Freezing one spin at a time: a lower bound for the dianion of 1,4-diphenylbutadiene in the Hubbard model

The neutral parent is C₁₆H₁₄, with the SMILES C(C=Cc1ccccc1)=Cc1ccccc1. Its 16 carbons, numbered in that order, have one π orbital each, and the 17 bonds are 1–2–…–9, 10–11–…–16, 1–10, 4–9 and 11–16. The Hamiltonian is H = −t Σ hᵢⱼ + U Σ nᵢ↑nᵢ↓, where hᵢⱼ = Σσ (c†ᵢσ cⱼσ + h.c.) hops along a bond. Here t = 1 and U = 2, so energies are in units of t.

We bound E₀, the lowest energy of this finite lattice model with 18 π electrons, from below using only 16×16 matrices.

Bounds are rounded outwards (lower ones down, upper ones up), unless marked “about”. Gaps and percentages come from the printed numbers.

The Hückel levels are ±2.183, ±2.123, ±1.667, ±1.342, ±1 (three times) and ±0.386, so 18 free electrons close a shell below a gap of 0.614. Minimizing the one-body part and the interaction separately gives about −16.63. From above, the best determinant found gives −10.432 and a matrix-product state of bond dimension 200 gives E₀ ≤ −11.413, a correlation energy of 0.981.

Every multiplet has a state with nine electrons of each spin. Write H = H↑ + H↓, where H↑ has the up spins' one-body terms and half of the interaction. The down electrons don't move in H↑ (a Falicov–Kimball model), so its minimum is found by freezing them on nine atoms, raising those by 1, and filling the lowest nine levels. H↓ has the same minimum. There are 11,440 patterns, in 2,154 symmetry classes, and all were bounded in interval arithmetic in 0.3 s. These are the lowest eight and the highest two. A bond is cut if just one of its ends holds a frozen electron.

frozen on | equivalent patterns | bonds cut | moving electrons there | energy ≥
{2, 4, 5, 6, 7, 8, 11, 13, 15} | 4 | 12 | 3.76 | −6.0816
{1, 4, 6, 7, 8, 11, 13, 14, 15} | 2 | 12 | 3.75 | −6.0747
{2, 4, 5, 6, 8, 9, 11, 13, 15} | 2 | 12 | 3.76 | −6.0740
{2, 4, 6, 7, 8, 11, 12, 13, 15} | 4 | 12 | 3.77 | −6.0697
{1, 4, 6, 7, 8, 11, 12, 13, 15} | 4 | 12 | 3.76 | −6.0690
{1, 4, 5, 6, 8, 11, 12, 13, 15} | 8 | 12 | 3.78 | −6.0640
{1, 4, 5, 6, 7, 8, 11, 13, 15} | 4 | 12 | 3.77 | −6.0612
{1, 4, 5, 6, 8, 9, 11, 13, 15} | 2 | 12 | 3.78 | −6.0527
{1, 2, 3, 4, 5, 6, 7, 9, 10} | 4 | 3 | not unique | −5.3909
{1, 2, 3, 5, 6, 7, 8, 9, 10} | 2 | 4 | not unique | −5.3757

With {2, 4, 5, 6, 7, 8, 11, 13, 15} frozen, the filled levels are −1.769, −1.537, −1.273, −0.803, −0.618, −0.509, −0.311, 0.134 and 0.605, and the next is 1.618. Before rounding, the filled levels add up to the table's first energy, so E₀ ≥ 2×(−6.0816) = −12.1632. That closes 86% of the distance from −16.63 to the upper bound and leaves 76% of the correlation energy.

Nothing yet makes the frozen and the moving electrons share one density, as the two spins do at Sᶻ = 0 in any multiplet. Adding Σ wᵢ(nᵢ↑ − nᵢ↓) to H↑ and subtracting it from H↓ leaves H unchanged, and keeps the halves mirror images. A moving electron now pays wᵢ and a frozen one −wᵢ. The table gives mean densities per spin and atom for the pattern above, each rounded on its own, and tuned values of w, with w₁ = 0.

equivalent atoms | frozen | moving | trial state | w
1, 2 | 1/2 | 0.57 | 0.59 | 0
3, 10 | 0 | 0.80 | 0.64 | 0.02
4, 11 | 1 | 0.40 | 0.55 | −0.07
5, 9, 12, 16 | 1/4 | 0.68 | 0.55 | −0.03
6, 8, 13, 15 | 1 | 0.38 | 0.52 | −0.06
7, 14 | 1/2 | 0.62 | 0.57 | −0.03

lowest patterns now | bonds cut | filled levels' sum ≥ | Σw over the pattern | energy ≥
{2, 3, 4, 5, 7, 9, 10, 12, 15} | 11 | −6.0969 | −0.21 | −5.8869
{2, 4, 5, 7, 9, 11, 13, 14, 15} | 12 | −6.2645 | −0.38 | −5.8845
{2, 4, 5, 6, 7, 9, 11, 13, 15} | 12 | −6.2934 | −0.41 | −5.8834
{2, 4, 5, 7, 9, 11, 12, 13, 15} | 12 | −6.2612 | −0.38 | −5.8812
{2, 3, 5, 6, 7, 9, 10, 12, 15} | 12 | −6.0800 | −0.2 | −5.8800
{2, 4, 5, 6, 7, 8, 11, 13, 15} | 12 | −6.3162 | −0.44 | −5.8762

So E₀ ≥ 2×(−5.8869) = −11.7738, and the gap shrinks by 52%, to 37% of the correlation energy. For other U and electron numbers N the same steps give:

U | N | a lowest pattern at w = 0 | bonds cut | E₀ ≥ | with tuned w | E₀ ≤ (determinant)
−4 | 18 | {1, 3, 5, 7, 9, 10, 12, 14, 16} | 16 | −46.906 | −46.483 | −43.548
0.5 | 18 | {2, 4, 5, 6, 7, 8, 11, 13, 15} | 12 | −18.316 | −18.173 | −18.074
4 | 18 | {1, 4, 6, 7, 8, 11, 13, 14, 15} | 12 | −5.383 | −4.952 | −1.600
8 | 18 | {1, 4, 6, 7, 8, 11, 13, 14, 15} | 12 | 5.513 | 5.831 | 9.807
16 | 18 | {3, 4, 5, 7, 9, 10, 11, 12, 16} | 8 | 23.383 | 23.694 | 27.256
2 | 16 | {1, 3, 5, 7, 9, 11, 13, 15} | 17 | −15.157 | −15.157 | −13.408
2 | 20 | {1, 2, 4, 5, 6, 7, 8, 9, 11, 14} | 8 | −8.181 | −7.841 | −6.376